Weighted clusters for the spin-1/2 ring-exchange model on the stacked Cairo pentagonal lattice, J = (1, 1, 1, 1), K = 0.05

Spins 1/2 sit on the infinite stacked Cairo pentagonal lattice (identical layers directly above each other). Its 3D cell has six sites (A1, A2, B1 to B4), and B2(0,−1,0) is B2 shifted by (0,−1,0) cells. Each cell's 16 bonds form four symmetry classes:
class 1, J₁ = 1: A1–B1, A1–B2(0,−1,0), A1–B3, A1–B4, A2–B1(1,0,0), A2–B2, A2–B3, A2–B4(1,1,0) (in a layer, making sheets)
class 2, J₂ = 1: B1–B2, B3–B4(1,0,0) (in a layer, making dimers)
class 3, J₃ = 1: A1–A1(0,0,1), A2–A2(0,0,1) (between layers, making chains)
class 4, J₄ = 1: B1–B1(0,0,1), B2–B2(0,0,1), B3–B3(0,0,1), B4–B4(0,0,1) (between layers, making chains)
H = Σ J Sᵢ·Sⱼ + K Σ R counts each bond once, with K = 0.05 and ħ = 1. Each cell has a term R on the rings B1–B1(0,0,1)–B2(0,0,1)–B2 and B3–B3(0,0,1)–B4(1,0,1)–B4(1,0,0). It is the cyclic permutation of the four spins plus its inverse. Bound the ground-state energy per site, e.

Bounds are rounded outwards (lower ones down, upper ones up). Unless stated otherwise, gaps and percentages come from the printed numbers.

Let c₁, c₂, c₃, c₄ be the means of ⟨S·S⟩ over each class and r that of ⟨R⟩ over the rings. Then e = (4/3)c₁ + (1/3)c₂ + (1/3)c₃ + (2/3)c₄ + (1/60)r. One bond has S·S = −3/4, 1/4 at total spin 0, 1, with levels −0.75, 0.25. R lies between −2 and 2. Term by term, e ≥ −(8/3) × 0.75 − (1/3) × 0.1 > −2.0334.

Any state bounds e from above. These repeat a unit along the given cell vectors, perhaps with commuting or disjoint gates on top, so that interval arithmetic can evaluate them on the infinite lattice.
optimized unit | repeated by | e ≤
twelve unentangled spins | (1,0,1) (0,1,1) (0,0,2) | −0.5690
one 14-site and one 10-site cluster | (1,1,0) (1,−1,0) (0,0,2) | −0.6529
one 14-site and one 10-site cluster joined by six 4-site gates | (1,1,0) (1,−1,0) (0,0,2) | −0.6976

For Anderson's cluster bound, spread one cell's total couplings, 8 for c₁, 2 for c₂, 2 for c₃, 4 for c₄ and 0.1 for r, over the matching terms in a cluster, to make an operator W. Averaged over its symmetry copies, ⟨W⟩ = 6e in the ground state, so e ≥ λ/6 for its lowest eigenvalue λ. The weights can be tuned, and other terms added with weights that cancel over equivalent places, since neither changes that average. These are five of 33 clusters tried with tuned weights, each the best trade-off of bound and simplicity in its size range, except III, picked as a weaker contrast:
I, a class-4 bond with six of its eight neighbours: B1, B1(0,0,1), B2, B2(0,0,1), A2(−1,0,0), A2(−1,0,1), A1, B1(0,0,−1)
II, B1 with its five neighbours and four further sites: B1, B2, A2(−1,0,0), B1(0,0,1), B1(0,0,−1), A1, B2(0,0,1), B2(0,0,−1), A2(−1,0,1), A2(−1,0,−1)
III, a square with eight of its twelve neighbours: B1, B2, B2(0,0,1), B1(0,0,1), A1, A2, A1(0,1,0), A1(0,0,1), A2(−1,0,0), A2(0,0,1), A1(0,1,1), A2(−1,0,1)
IV, a class-1 bond with eight of its nine neighbours and three further sites: A1, B1, B2, B3, B4, A1(0,0,1), A1(0,0,−1), B1(0,0,1), B1(0,0,−1), A2(−1,0,0), B3(−1,0,0), B2(0,0,1), B2(0,0,−1)
V, B1 with its five neighbours and ten further sites: B1, B2, B1(0,0,1), B1(0,0,−1), A1, A2(−1,0,0), B2(0,0,1), B2(0,0,−1), B4, B3(−1,0,0), B3, B4(0,1,0), A1(0,0,1), A1(0,0,−1), A2(−1,0,1), A2(−1,0,−1)

The table has certified lower bounds on e, with the number of free weights in brackets. The gap is from a row's best bound to the best trial state's energy, relative to 0.7018, that state's depth below the infinite-temperature energy 1/240.
cluster | sites | bonds by class | equal weights | tuned weights | added pair terms | added four-site terms | gap | seconds
I | 8 | 3+2+1+3 | −1.0911 | −0.9937 (5) | −0.9737 (15) | −0.9718 (89) | 39% | 0.6
II | 10 | 4+3+2+4 | −1.1271 | −0.9680 (4) | −0.9534 (12) | −0.9517 (83) | 36% | 1
III | 12 | 8+2+4+2 | −1.0264 | none free | −0.9851 (2) | −0.9605 (5) | 37% | 0.9
IV | 13 | 7+4+2+4 | −0.9969 | −0.8850 (8) | −0.8242 (29) | not run | 18% | 5
V | 16 | 10+4+4+4 | −0.9403 | −0.8660 (6) | −0.8101 (20) | not run | 16% | 27
On V, tuned weights close 31% of the gap from −0.9403 and added pair terms 23%. The 10 sites of II beat the 12 of III by 0.0088.

Number the sites of V from 1 to 16. Each row's terms share its weight evenly.
for | terms | equal weight | mean in a ground state of that W | tuned weight
c₁ | 1–5, 1–6 | 1.6 | −0.262 | 4.32
c₁ | 3–13, 3–15, 4–14, 4–16 | 3.2 | −0.410 | 0.78
c₁ | 5–9, 6–10 | 1.6 | −0.191 | 1.91
c₁ | 5–11, 6–12 | 1.6 | −0.497 | 0.99
c₂ | 1–2 | 0.5 | −0.182 | 1.2
c₂ | 3–7, 4–8 | 1 | −0.234 | 0.34
c₂ | 9–10 | 0.5 | −0.637 | 0.46
c₃ | 5–13, 5–14, 6–15, 6–16 | 2 | −0.273 | 2
c₄ | 1–3, 1–4 | 2 | −0.336 | 3.59
c₄ | 2–7, 2–8 | 2 | −0.481 | 0.41
r | 1–3–7–2, 4–1–2–8 | 0.1 | 0.141 | 0.1
Equal weights let c₁ be −0.497 on 5–11 but −0.191 on the equivalent 5–9. Tuning gives these two terms the weights 0.50 and 0.96, and both means become −0.316 in a mixture of the tuned W's lowest states. For total Sᶻ = 0, 1, 2, 3, 4, W's lowest levels are −5.1962, −5.1962, −5.1962, −5.1955, −4.8039, and no other sector goes below the least of them. With these rounded weights, interval Cholesky factorization proves W ≥ −5.1962, so e ≥ −0.8661. The table's −0.8660 comes from a separate certificate, with the weights tuned to seven decimals.

That optimum still tells apart operators that the lattice makes equivalent. Added terms equalize the sets (a), (b) and (c) in turn, each the best of up to four tried, using five of the 14 further free weights.
set | added terms | mean just before its turn | weight
(a) | S·S on 2–5, 2–6 | 0.195 | 0.59
(a) | S·S on 5–10, 6–9 | −0.007 | −1.16
(a) | S·S on 7–13, 7–15, 8–14, 8–16 | 0.224 | 0.57
(b) | S·S on 1–9, 1–10 | 0.027 | −0.04
(b) | S·S on 1–11, 1–12 | 0.115 | 0.39
(b) | S·S on 2–11, 2–12 | −0.153 | −0.35
(c) | S·S on 1–7, 1–8 | 0.173 | −0.62
(c) | S·S on 2–3, 2–4 | 0.221 | 0.62
The eleven earlier weights are now 4.82, 0.86, 1.22, 1.1, 1.7, 0.42, −0.12, 2, 3.95, 0.05, 0.1. With this rounding, W ≥ −4.8979, so e ≥ −0.8164, a gain of 0.0497. With unrounded weights, the three steps bring 79%, 14% and 7% of the gain. The table's −0.8101 comes from a separate certificate, with all 20 free weights tuned to seven decimals.

The best lower bound is the table's entry for V with added pair terms, whose certificate isn't printed. So −0.8101 ≤ e ≤ −0.6976, which is 0.1286 to 0.2411 below the unentangled state's −0.5690. Diagonalizing 18 sites with periods (1,0,1) (0,1,1) (0,0,3) gives an uncertified −0.6406, which the upper bound rules out for the infinite lattice.
uncertified mean | optimum of cluster V | best trial state | difference × coefficient in e
c₁ | −0.2718 | −0.2054 | 0.0885
c₂ | −0.2688 | −0.3133 | −0.0148
c₃ | −0.3497 | −0.3254 | 0.0081
c₄ | −0.3668 | −0.3204 | 0.0309
r | 0.1851 | 0.1636 | −0.0004
The last column adds up to 0.1123, which differs from cluster V's gap of 0.1125 owing to rounding.

Retuning cluster IV, without added terms, at other values of K gives these bounds, beside some of its uncertified means:
K | e ≥ | r
−0.55 | −1.0066 | 0.96
−0.35 | −0.9487 | 0.77
−0.15 | −0.9060 | 0.50
0.25 | −0.8949 | −0.42
0.45 | −0.9389 | −0.89
0.85 | −1.1033 | −1.46
Used as a trial state at another K, the original ground state has energy e + ((1/3)r)(K − 0.05), which can't be below that row's bound. Since e ≤ −0.6976, K = 0.85 gives r ≥ (−1.1033 + 0.6976)/(4/15) ≥ −1.522 and K = −0.55 gives r ≤ (−1.0066 + 0.6976)/(−0.2) ≤ 1.545.